Anisotropic intensity-dependent Rabi model: bounds on ⟨σz⟩

A doublet (σz = ±1, σ₊ = σ₋† = |↑⟩⟨↓|) couples to an untruncated oscillator a. In units of a's quantum,
H = a†a + σz + 0.3(a√(a†a)σ₊ + √(a†a)a†σ₋) + 0.2(√(a†a)a†σ₊ + a√(a†a)σ₋).
Enclose ⟨σz⟩ in the lowest of the states that H connects to |0,↓⟩ (no quanta).

Bounds are rounded outwards (lower ones down, upper ones up), and pivots are rounded down. Widths come from the printed numbers.

a√(a†a)σ₊ annihilates |0,↓⟩, and √(a†a)a†σ₊ and √(a†a)a†σ₋ alternately generate |0,↓⟩, |1,↑⟩, |2,↓⟩, |3,↑⟩, |4,↓⟩, …. In this chain d(n) = ⟨n|H|n⟩ and β(n) = ⟨n−1|H|n⟩², counting sites from 0.
|2j,↓⟩: d(2j) = 2j − 1, β(2j) = 0.09(2j)².
|2j+1,↑⟩: d(2j+1) = (2j+1) + 1 = 2j + 2, β(2j+1) = 0.04(2j+1)².
Thus d = −1, 2, 1, 4, 3, 6, 5, 8, … and β = 0, 0.04, 0.36, 0.36, 1.44, 1, 3.24, 1.96, ….

The lowest state is a trial state for H + εσz, whose lowest level therefore obeys E(ε) ≤ E(0) + ε⟨σz⟩. So E(0) is needed from above, and E(±ε) from below. The state ψ = (100, −7, 2) has Σψ² = 10053 and Σdψ² = −10000 + 98 + 4 = −9898, and the links subtract 2(700√0.04 + 14√0.36) ≥ 296.8, so ⟨H⟩ ≤ (−9898 − 296.8)/10053 ≤ −1.0141. Its own value of σz, (−10000 + 49 − 4)/10053 ≈ −0.990, is no bound.

For ε = 0.05, d(2j) = 2j − 1.05 and d(2j+1) = 2j + 2.05. For any weight q > 0, a link can lower the energy by at most qψ(n)² + (β/q)ψ(n−1)², by a completed square. So H ≥ diag R, with R(n) = d(n) − q(n) − β(n+1)/q(n+1) and q(0) = 0. The weights q(2j) = 0.8(2j) and q(2j+1) = 0.8(2j+1) give
R(2j) = 2j − 1.05 − 0.8(2j) − 0.05(2j+1) = 0.3j − 1.1,
R(2j+1) = 2j + 2.05 − 0.8(2j+1) − 0.1125(2j+2) = 0.175j + 1.025.
Beyond site 3, R(n) ≥ R(4) = −0.5 ≥ x = −1.0638, so there the pivots of H − x, eliminated inwards by p(n) = d(n) − x − β(n+1)/p(n+1), are at least q(n). From q(4) = 3.2, rounding down:
p(3): 5.1138 − 1.44/3.2 → 4.6638
p(2): 2.0138 − 0.36/4.6638 → 1.9366
p(1): 3.1138 − 0.36/1.9366 → 2.9279
p(0): 0.0138 − 0.04/2.9279 → 0.0001
All are positive, so E(0.05) ≥ −1.0638.

For ε = −0.05, d(2j) = 2j − 0.95 and d(2j+1) = 2j + 1.95. The same q gives R(2j) = 0.3j − 1 and R(2j+1) = 0.175j + 0.925. Beyond site 3, R(n) ≥ R(4) = −0.4 ≥ x = −0.9648, and from q(4) = 3.2:
p(3): 4.9148 − 1.44/3.2 → 4.4648
p(2): 2.0148 − 0.36/4.4648 → 1.9341
p(1): 2.9148 − 0.36/1.9341 → 2.7286
p(0): 0.0148 − 0.04/2.7286 → 0.0001
So E(−0.05) ≥ −0.9648.

Hence ⟨σz⟩ ≥ (−1.0638 + 1.0141)/0.05 = −0.994 and ⟨σz⟩ ≤ (−1.0141 + 0.9648)/0.05 = −0.986. With more digits in the energies:
last site kept | ε | lower | upper | width/range of σz
1 | ±0.1 | −1.002 | −0.978 | 0.012
1 | ±0.01 | −1.10 | −0.88 | 0.11
1 | ±0.001 | −2.06 | 0.08 | 1.1
3 | ±0.1 | −0.9908 | −0.9892 | 8.0e-4
3 | ±0.01 | −0.99045 | −0.98962 | 4.2e-4
3 | ±0.001 | −0.9935 | −0.9866 | 0.0035
6 | ±0.1 | −0.9907 | −0.9892 | 7.5e-4
6 | ±0.01 | −0.99011 | −0.98996 | 7.5e-5
6 | ±0.001 | −0.990046 | −0.990029 | 8.5e-6

The curvature −E″(0) ≈ 0.014 adds about 0.014|ε| to the width at small ε, while errors in the energies are divided by |ε|. From the row with last site 6 and ε = ±0.001, −0.990046 ≤ ⟨σz⟩ ≤ −0.990029.